Quantum energy of scalar vibrations on the bilayer honeycomb lattice at T = 1/10

The infinite bilayer honeycomb lattice has sites A, B, C and D in each cell (r₁,r₂). The bonds are A–B, A–C, A–C(−1,0), A–C(0,−1), B–D, B–D(−1,0), B–D(0,−1), C–D and their translates, where a bare letter means cell 0. Each site has one displacement u, with mass 1 and a pinning energy (1/2)u². Bonds have energy ½κ(u − u′)², with κ = 1 on every bond. With ħ and Boltzmann's constant 1, bound W, the excess of the quantum over the classical mean energy per mode.

Bounds are rounded outwards (lower ones down, upper ones up), and the gaps between them come from the printed numbers.

W is the mean of g = T(y coth y − 1), y = 5√x, over the eigenvalues x = ω² of D, the matrix of force constants. As a sum of 2Tx/(x + ν²) over Matsubara frequencies ν, g(x) has derivatives of alternating sign. The largest absolute row sum of D is 9, so x ≤ 9, and pinning gives x ≥ 1.

Summing the squares in a row of Dᵏ gives the diagonal of D²ᵏ.
D²: 5² + 4×1² = 29; D⁴: 29² + 4×10² + 3×2² + 6×1² = 1259; D⁶: 185² + 85² + 3×83² + 3×30² + 6×15² + 6×3² + 3×2² + 6×1² = 66239; D⁸: 1259² + 700² + 3×660² + 3×324² + 6×164² + 6×60² + 3×40² + 6×20² + 3×8² + 6×4² + 6×2² + 6×1² = 3887303.

For k = 0, 1, …, the moments mₖ = ⟨xᵏ⟩ begin 1, 5, 29, 185, 1259, 8975, 66239, 502115. The means of (9 − x)xᵏ begin 4, 16, 76, 406, 2356, 14536. Those of (x − 1)xᵏ begin 4, 24, 156, 1074, 7716, 57264, and with both factors 12, 60, 330, 1950.

A Gauss, Radau or Lobatto rule replaces the spectrum by a few weighted nodes with the same moments up to order K, fixing none, one or both ends of x's range as nodes. The others are the roots of a polynomial that is orthogonal under the weight which vanishes at those ends. The rule integrates a Hermite interpolant of g, whose remainder has one sign, so rules with a node at 1 give lower bounds and the others upper bounds.
K = 1: Lobatto gives (1/2) g(1) + (1/2) g(9) ≈ 0.200 + 0.700, so W ≥ 0.900.
   Gauss gives g(5), so W ≤ 1.019.
K = 2: Radau gives (1/5) g(1) + (4/5) g(6) ≈ 0.0800 + 0.8998, so W ≥ 0.979.
   Radau gives (4/5) g(4) + (1/5) g(9) ≈ 0.720 + 0.280, so W ≤ 1.001.
K = 3: Lobatto gives (1/8) g(1) + (3/4) g(5) + (1/8) g(9) ≈ 0.0500 + 0.7635 + 0.1750, so W ≥ 0.9885.
   Gauss, from the roots of x² − 10x + 21, gives (1/2) g(3) + (1/2) g(7) ≈ 0.38301 + 0.61144, so W ≤ 0.9945.
K = 4: Radau, from the roots of 2x² − 23x + 60, gives (1/13) g(1) + (4/7) g(4) + (32/91) g(15/2) ≈ 0.0308 + 0.5143 + 0.4463, so W ≥ 0.9914.
   Radau, from the roots of 2x² − 17x + 30, gives (32/91) g(5/2) + (4/7) g(6) + (1/13) g(9) ≈ 0.24284 + 0.64271 + 0.10769, so W ≤ 0.9933.
K = 5: Lobatto, from the roots of 2x² − 20x + 45, gives (1/18) g(1) + 0.444444 g((10 − √10)/2) + 0.4444444 g((10 + √10)/2) + (1/18) g(9) ≈ 0.022225 + 0.366448 + 0.525638 + 0.077778, so W ≥ 0.99208.
   Gauss, from the roots of 2x³ − 30x² + 133x − 165, gives 0.235294 g((10 − √34)/2) + (9/17) g(5) + 0.235294 g((10 + √34)/2) ≈ 0.146328 + 0.538959 + 0.307464, so W ≤ 0.99276.
K = 6: Radau, from the roots of 6x³ − 100x² + 514x − 795, gives (1/25) g(1) + 0.322874 g(2.88913) + 0.4619 g(5.626) + 0.175244 g(8.15113) ≈ 0.016002 + 0.242114 + 0.501605 + 0.232638, so W ≥ 0.99235.
   Radau, from the roots of 6x³ − 80x² + 314x − 345, gives 0.1752442 g(1.848873) + 0.461882 g(4.37359) + 0.322874 g(7.11087) + (1/25) g(9) ≈ 0.101619 + 0.436782 + 0.398204 + 0.056000, so W ≤ 0.99261.

Gaps are relative to the last row's midpoint, W ≈ 0.992, and some odd K are skipped.
K | W ≥ | W ≤ | gap/W
6 | 0.99235 | 0.99261 | 0.026%
7 | 0.992442 | 0.992540 | 0.0099%
8 | 0.992474 | 0.992514 | 0.0040%
10 | 0.9924927 | 0.9924994 | 0.00068%
12 | 0.9924957 | 0.9924970 | 0.00013%
13 | 0.99249608 | 0.99249662 | 5.4×10⁻⁵%
These rules and 20 exact moments took 0.09 s. The Wigner–Kirkwood series begins 25/6 − 725/18 + 115625/189 − 3934375/378 ≈ −9833, with growing terms. Over a range of T, K = 8 gives:
T | W ≥ | W ≤
2/5 | 0.707203 | 0.707204
1/5 | 0.892821 | 0.892839
1/10 | 0.992474 | 0.992514
1/20 | 1.042473 | 1.042514
1/40 | 1.067473 | 1.067514

Taking diagonal elements on C alone, with moments 1, 5, 29, 185, 1259, 8975, …, bounds its kinetic energy per coordinate: 0.54624804 ≤ ⟨p²/2m⟩ ≤ 0.54624831, where classically it is 1/20.